Delsarte–Yudin and Cohn–Woo three-point bounds for 43 particles on the sphere S⁴ with the Gaussian core exp(−3r²)

N = 43 classical particles lie on the unit sphere in ℝ⁵, and r is the chord between two. The energy E sums exp(−3r²) over all 903 pairs, and E₀ is its minimum.

Bounds are rounded outwards (lower ones down, upper ones up). The percentages that pairs and triples leave or close come from the printed bounds.

With t = x·y = 1 − r²/2, a pair has f(t) = exp(6t − 6). The zonal polynomials of S⁴ are P₁ = t, P₂ = (5t² − 1)/4, P₃ = (7t³ − 3t)/4, P₄ = (21t⁴ − 14t² + 1)/8, P₅ = (33t⁵ − 30t³ + 5t)/8, P₆ = (429t⁶ − 495t⁴ + 135t² − 5)/64, … By the addition theorem, each structure factor S_k = 1 + (2/43) Σ_pairs P_k(t) is a sum of squares. For h = Σ c_k P_k,
E = 924.5 c₀ − 21.5 h(1) + Σ_pairs (f − h) + 21.5 Σ_(k≥1) c_k S_k,
so E₀ ≥ 924.5 c₀ − 21.5 h(1) if h ≤ f and c₁, c₂, … ≥ 0.

Where should h touch f? The uniform moments are ⟨t^j⟩ = 0, 1/5, 0, 3/35, 0, 1/21, … If S₁ to S_m vanished, a particle's 42 partners would have Σ t^j = 43⟨t^j⟩ − 1 = −1, 38/5, −1, 94/35, −1, 22/21, … up to j = m. Rule m, the Gauss or Radau quadrature for these sums, puts w partners at each root t of a polynomial. As f's derivatives are nonnegative, its Hermite interpolant there is an h ≤ f. Each has c_k ≥ 0, and proves E₀ ≥ 21.5 Σ w f. The last column is the rule's own 1 + Σ w P_(m+1)(t), which no real configuration can make negative. All entries are calculated from the unrounded t and w.
m | polynomial | t (w) | f(t) | lower bound | S_(m+1)
1 | 42t + 1 | −0.024 (42) | 0.002149 | 1.9 | −9.5
2 | (t + 1)(205t − 33) | −1 (6.68), 0.161 (35.32) | 6.144×10⁻⁶, 0.006512 | 4.9 | −9.7
3 | 185t² + 20t − 33 | −0.480 (19.51), 0.372 (22.49) | 0.0001393, 0.02306 | 11.21 | −3.2
4 | (t + 1)(231t² − 26t − 33) | −1 (1.77), −0.326 (22.08), 0.438 (18.16) | 6.144×10⁻⁶, 0.0003509, 0.03441 | 13.59 | −2.3
5 | 161t³ + 70t² − 49t − 10 | −0.734 (6.45), −0.177 (20.2), 0.477 (15.35) | 3.029×10⁻⁵, 0.0008547, 0.04331 | 14.669 | 0.95
At m = 6 the rule needs w = −6.0 at t = −1. Rule 5 has S₇ = 3.9, S₈ = 0.90, S₉ = −1.1, S₁₀ = 1.2, S₁₁ = 1.3. Imposing S_k ≥ 0 up to k = 20 gives 14.770.

For an explicit h of degree 5, round the nodes to −0.7, −0.7, −0.2, −0.2, 0.5, 0.5 (doubled where h is tangent). Calculated unrounded and shown to 6 decimals, f's divided differences are
order 0: 0.000037, 0.000037, 0.000747, 0.000747, 0.049787, 0.049787
order 1: 0.000223, 0.001419, 0.00448, 0.070058, 0.298722
order 2: 0.002392, 0.006121, 0.093683, 0.326664
order 3: 0.007459, 0.072968, 0.332829
order 4: 0.054591, 0.216551
order 5: 0.134967
h = 0.000037 + 0.000223(t + 0.7) + 0.002392(t + 0.7)² + 0.007459(t + 0.7)²(t + 0.2) + 0.054591(t + 0.7)²(t + 0.2)² + 0.134967(t + 0.7)²(t + 0.2)²(t − 0.5)
= 0.001844 + 0.008711t + 0.034285t² + 0.131366t³ + 0.230047t⁴ + 0.134967t⁵
= 0.028419 + 0.097146 P₁ + 0.15012 P₂ + 0.145179 P₃ + 0.087637 P₄ + 0.032719 P₅.
Here f − h = (t + 0.7)²(t + 0.2)²(t − 0.5)² f⁽⁶⁾(ξ)/720 ≥ 0, h(1) = 0.54122 and E₀ ≥ 14.63.

Could real particles follow rule 5? Call its shells A, B, C. The polynomials ℓ_a = Σ ℓ_ak P_k that are 1 on shell a and 0 on the others are 0.1712 − 0.4441 P₁ + 1.1869 P₂, 0.4119 − 0.7066 P₁ − 2.1967 P₂, 0.4169 + 1.1507 P₁ + 1.0098 P₂. Sums of their products would be uniform averages, so a pair in shell c, at t, would carry 43 Σ ℓ_ak ℓ_bk P_k(t)/n_k − ℓ_a(1)δ_bc − ℓ_b(1)δ_ac triangles with the other sides a and b, where n_k = 1, 5, 14 counts harmonics. The table uses the unrounded t and ℓ, and takes each triangle on one of its sides.
ab on c | Gram determinant | count
AA on A | −1.408 | 0.02
AB on A | −0.301 | 0.15
AC on A | 0.209 | 5.277
BB on A | 0.352 | 10.423
BC on A | 0.326 | 9.631
CC on A | −0.327 | 0.442
BB on B | 0.894 | 8.395
BC on B | 0.74 | 7.483
CC on B | 0.433 | 4.793
CC on C | 0.535 | 7.855
The count is positive, although a negative determinant forbids the triangle, for AA on A, AB on A and CC on A.

For three distinct particles x, y, z let u = x·y, v = x·z, p = y·z − uv and q = (1 − u²)(1 − v²). The zonal polynomials of the azimuths about x become Q₀ = 1, Q₁ = p, Q₂ = (4p² − q)/3, Q₃ = 2p³ − pq, Q₄ = (16p⁴ − 12p²q + q²)/5, Q₅ = (16p⁵ − 16p³q + 3pq²)/3, … Averaged over triples, M_k[i, j] = 41⟨u^i v^j Q_k⟩ + ⟨u^(i+j) (1 − u²)^k⟩ is positive semidefinite, by the same addition theorem, and the Gram determinant requires q ≥ p². A semidefinite program adds this up to total degree D, and interval arithmetic verifies its bound.
D | moments | nearest shells t (w) with w > 0.06, uncertified | lower bound | seconds
10 | 66 | −0.78 (4.6), −0.4 (7.6), −0.1 (15.1), 0.48 (14.8) | no gain | 1.1
12 | 101 | −0.78 (4.7), −0.39 (7.9), −0.1 (14.6), 0.14 (0.1), 0.48 (14.7) | 14.771 | 1.5
14 | 146 | …, −0.52 (1.7), −0.32 (8.3), −0.08 (12.6), 0.38 (1.1), 0.49 (13.8) | 14.793 | 5.2
16 | 203 | −0.75 (5.3), −0.18 (22.3), 0.49 (14.4) | 14.818 | 15
At D = 16 the partners aren't all resolved into sharp shells. Each t is a group's mean, and the rms spread about the means is 0.11.

The best of 1000 numerical descents has, numerically, 11 kinds of site, with t from −0.896 to 0.599. Its verified energy gives 14.818 ≤ E₀ ≤ 15.068. Pairs alone leave 2.0% of the upper bound. Triples close 0% of that at D = 10, 0.3% at D = 12, 7.7% at D = 14 and 16.1% at D = 16, leaving 1.7%.

At D = 16 the gain over pairs (uncertified) falls to 91% without M₀, 21% without M₁, 27% without M₂, 26% without M₃, 73% without M₄ and 53% without M₅. It stays above 95% without q ≥ p². These tests don't cover the other constraints. S₁ to S₉ are 0, 0.00037, 0, 0.0039, 0.00018, 1.4, 3.1, 0.73, 0.085 in the relaxed optimum (where 0 means under 10⁻⁴) and 4.4×10⁻⁷, 0.0013, 0.0031, 0.014, 0.029, 1.7, 2.6, 0.62, 0.40 in the trial. On the trial, the certificate's slack comes from penalized triangles (23%), M₅ (17%), M₃ (16%), M₄ (13%), M₂ (13%), M₀ (6%) and smaller terms (12%).